Ground-state bootstrap of a Kerr oscillator with two-photon driving

A bosonic mode a has, with no cut-off on the number of quanta,
  H = a†²a² − 0.5(a†² + a²) − 0.1(a†³a + a†a³).
Bound its lowest eigenvalue E₀ on both sides.

Bounds, including derived ones, are rounded outwards (lower ones down, upper ones up). Widths and growth factors come from the printed numbers, and keep two significant digits.

Means are taken in a ground state, averaged over a → −a and complex conjugation, so they are real. The equation of motion is
  [a, H] = −0.3a†²a + 2a†a² − 0.1a³ − a†
For y(m, n) = ⟨a†ᵐaⁿ⟩, stationarity is the recursion
  −0.1(m − 3n) y(m + 2, n) + 2(m − n) y(m + 1, n + 1) − 0.1(3m − n) y(m, n + 2) + 0.1n(3n + 7) y(m + 1, n − 1) + (m − n)(m + n − 1) y(m, n) − 0.1m(3m + 7) y(m − 1, n + 1) + 0.1n(n − 1)(n + 3) y(m, n − 2) − 0.1m(m − 1)(m + 3) y(m − 2, n) = 0
Some of its first cases, as ⟨[O, H]⟩ = 0, are
  O = a²: −0.2⟨a⁴⟩ + 4⟨a†a³⟩ − 0.6⟨a†²a²⟩ + 2⟨a²⟩ − 2.6⟨a†a⟩ − 1 = 0
  O = a†a³: 4⟨a†²a⁴⟩ − 0.8⟨a†³a³⟩ + ⟨a⁴⟩ + 6⟨a†a³⟩ − 4.8⟨a†²a²⟩ − 3.6⟨a†a⟩ = 0
  O = a⁴: −0.4⟨a⁶⟩ + 8⟨a†a⁵⟩ − 1.2⟨a†²a⁴⟩ + 12⟨a⁴⟩ − 7.6⟨a†a³⟩ − 8.4⟨a²⟩ = 0
  O = a†a⁵: −0.2⟨a†a⁷⟩ + 8⟨a†²a⁶⟩ − 1.4⟨a†³a⁵⟩ + ⟨a⁶⟩ + 20⟨a†a⁵⟩ − 11⟨a†²a⁴⟩ − 16⟨a†a³⟩ = 0
No operator lowers the ground energy, so ⟨O†[H, O]⟩ ≥ 0:
  O = a: 0.4⟨a†a³⟩ − 2⟨a†²a²⟩ + ⟨a²⟩ ≥ 0
  O = a†: −0.4⟨a†a³⟩ + 2⟨a†²a²⟩ − 1.6⟨a²⟩ + 4⟨a†a⟩ ≥ 0
  O = a†a: 0.4⟨a†a³⟩ + 2⟨a²⟩ ≥ 0
  O = a²: 0.8⟨a†²a⁴⟩ − 4⟨a†³a³⟩ + 2.6⟨a†a³⟩ − 2⟨a†²a²⟩ + ⟨a²⟩ ≥ 0
  O = a†²: −0.8⟨a†²a⁴⟩ + 4⟨a†³a³⟩ − 6.6⟨a†a³⟩ + 26⟨a†²a²⟩ − 9.8⟨a²⟩ + 32⟨a†a⟩ + 4 ≥ 0

For a short certificate, H equals −0.38 + v†Gv, where the positive pivots of G's Gaussian elimination show that it is a sum of squares:
  v = (a², a†a, a†², 1), G = [0.880101, −0.07823, 0, −0.4783; −0.07823, 0.1155, −0.02177, −0.066548; 0, −0.02177, 0.004399, 0.02184; −0.4783, −0.066548, 0.02184, 0.371202], pivots ≈ 0.88, 0.11, 3.3×10⁻⁵, 0.0016
So E₀ ≥ −0.38.

By themselves, squares O†O with O above degree 2 add nothing, since their leading terms can't cancel. They count in the rows that impose both ⟨O†O⟩ ≥ 0 and ⟨O†[H, O]⟩ ≥ 0. The table has the least and greatest ⟨H⟩ that the constraints allow, for all O up to a degree, from exactly checked semidefinite duals. The width between them is relative to 0.0654, the best upper bound's gain over the best coherent state, whose energy is about −0.3125.

constraints | free moments | lower | upper | width | seconds
squares only | 5 | −0.37814 | none | — | 0.02
both, degree 2 | 6 | −0.37814 | −0.2218 | 2.4 | 0.03
both, degree 3 | 8 | −0.37811 | −0.3045 | 1.1 | 0.05
both, degree 4 | 10 | −0.3778602858 | −0.3778523 | 1.2×10⁻⁴ | 0.07
both, degree 5 | 12 | −0.3778602858 | −0.3778602857 | 1.5×10⁻⁹ | 0.1

A trial state with 70 oscillator states gives E₀ ≤ −0.3778602857. With constraints left out at degree 4, and a looser tolerance that alone can cost up to 7×10⁻¹⁰, each bound's distance from the opposite end of the best interval, [−0.3778602858, −0.3778602857], grows by the factor in brackets:

restriction | lower | upper
O above degree 2 only annihilates | −0.37814 (×2.8×10⁶) | −0.2910 (×11000)
O above degree 2 has at most one creation operator | −0.377955 (×9.5×10⁵) | −0.3018 (×9500)
⟨O†[H, O]⟩ ≥ 0 only to degree 3, stationarity kept | −0.3778602868 (×11) | −0.3778523 (×1.0)
⟨O†O⟩ only to degree 3 | −0.377879 (×1.9×10⁵) | −0.3051 (×9100)

With ⟨H⟩ at most the trial state's energy, the constraints bound other means, beside uncertified values.

mean of | certified at degree 4 | an optimum with squares only
a†a | [1.13252, 1.13253] | 1.14
a†²a² | [0.41581, 0.41582] | 0.42
a†² + a² | [1.28566, 1.28567] | 1.29

The best coherent state, rounded to a = 0.8, gives E₀ ≤ −0.3123. On the Fock states |1⟩, |3⟩, |5⟩,
  H = [0, −0.6√6, 0; −0.6√6, 6, −1.6√5; 0, −1.6√5, 20],
and the vector (1, 0.26, 0.04) gives E₀ ≤ −0.3751. The ratio ⟨a†²a²⟩/⟨a†a⟩² is in [0.3241, 0.3243], so the number distribution is narrower than Poisson's.